A stack of two layers of electrons

Fermions with the Coulomb interaction fill parallel planes, each with density 1/(πr_s²) and a neutralizing background in that plane, with no tunnelling. In Hartree units, we bound the ground-state energy per particle, ε, for d = 1, 2 and 4.

Layer | Height z | Charge | r_s | Flavours | Mass
1 | 0 | −1 | 2 | 2 | 1
2 | d | −1 | 2 | 4 | 0.5

Bounds on ε are rounded outwards (lower ones down, upper ones up). Gaps and the trial's gain come from the printed numbers.

A layer with ν flavours has kinetic energy at least t = 1/(ν m r_s²), and its Fermi sea has the exchange energy −8/(3π√ν r_s). From above, each layer is independently a sea, a polarized sea or a crystal (a polarized determinant of Gaussians on a triangular lattice). Let x be its share of the particles.

Layer | Share x | t | Exchange | Best state | Kinetic | Potential
1 | 1/2 | 0.1250 | −0.300 | sea | 0.1250 | −0.3001
2 | 1/2 | 0.1250 | −0.212 | sea | 0.1250 | −0.2122
So Σxt = 0.1250 and ε ≤ −0.131.

From below (Onsager, Lieb–Narnhofer), smear each charge of layer i, and its background, over a ball of radius Rᵢ, and let zᵢⱼ be the layers' distances. By Newton's theorem that can only lower repulsion. The smeared energy is positive, once the self-energies 3x/(5R) are added. A sheet's potential is −2πn|z|, so unsmearing the backgrounds costs xᵢ⟨|zᵢⱼ + h − h′| − zᵢⱼ⟩/r_s,j² for each ordered pair of layers, h and h′ being heights in their balls. Within a layer that's 18xR/(35r_s²). For hollow shells 3/5 and 18/35 become 1/2 and 2/3.

d = 1 | 1 | 2
R | 1.68 | 1.68
R/r_s | 0.84 | 0.84
self-energy | 0.1786 | 0.1786
own background | 0.1080 | 0.1080
The overlap 1–2 (1.68 + 1.68 > 1) costs 0.0499. So ε ≥ 0.1250 − 0.3572 − 0.2160 − 0.0499, which certifies −0.499.

d = 2 | 1 | 2
R | 1.93 | 1.93
R/r_s | 0.97 | 0.97
self-energy | 0.1554 | 0.1554
own background | 0.1241 | 0.1241
The overlap 1–2 (1.93 + 1.93 > 2) costs 0.0105. So ε ≥ 0.1250 − 0.3108 − 0.2482 − 0.0105, which certifies −0.445.

d = 4 | 1 | 2
R | 2.2 | 2.2
R/r_s | 1.1 | 1.1
self-energy | 0.1364 | 0.1364
own background | 0.1414 | 0.1414
The overlap 1–2 costs less than 0.0001. So ε ≥ 0.1250 − 0.2728 − 0.2828 − 0.0001, which certifies −0.431.

ε ≥ | d = 1 | d = 2 | d = 4
equal shells | −0.527 (R = 1.33) | −0.468 (R = 1.53) | −0.453 (R = 1.73)
unequal shells | −0.527 | −0.468 | −0.453
unequal balls | −0.499 | −0.445 | −0.431
best gap/0.256, the trial's gain over Σxt | 144% | 123% | 117%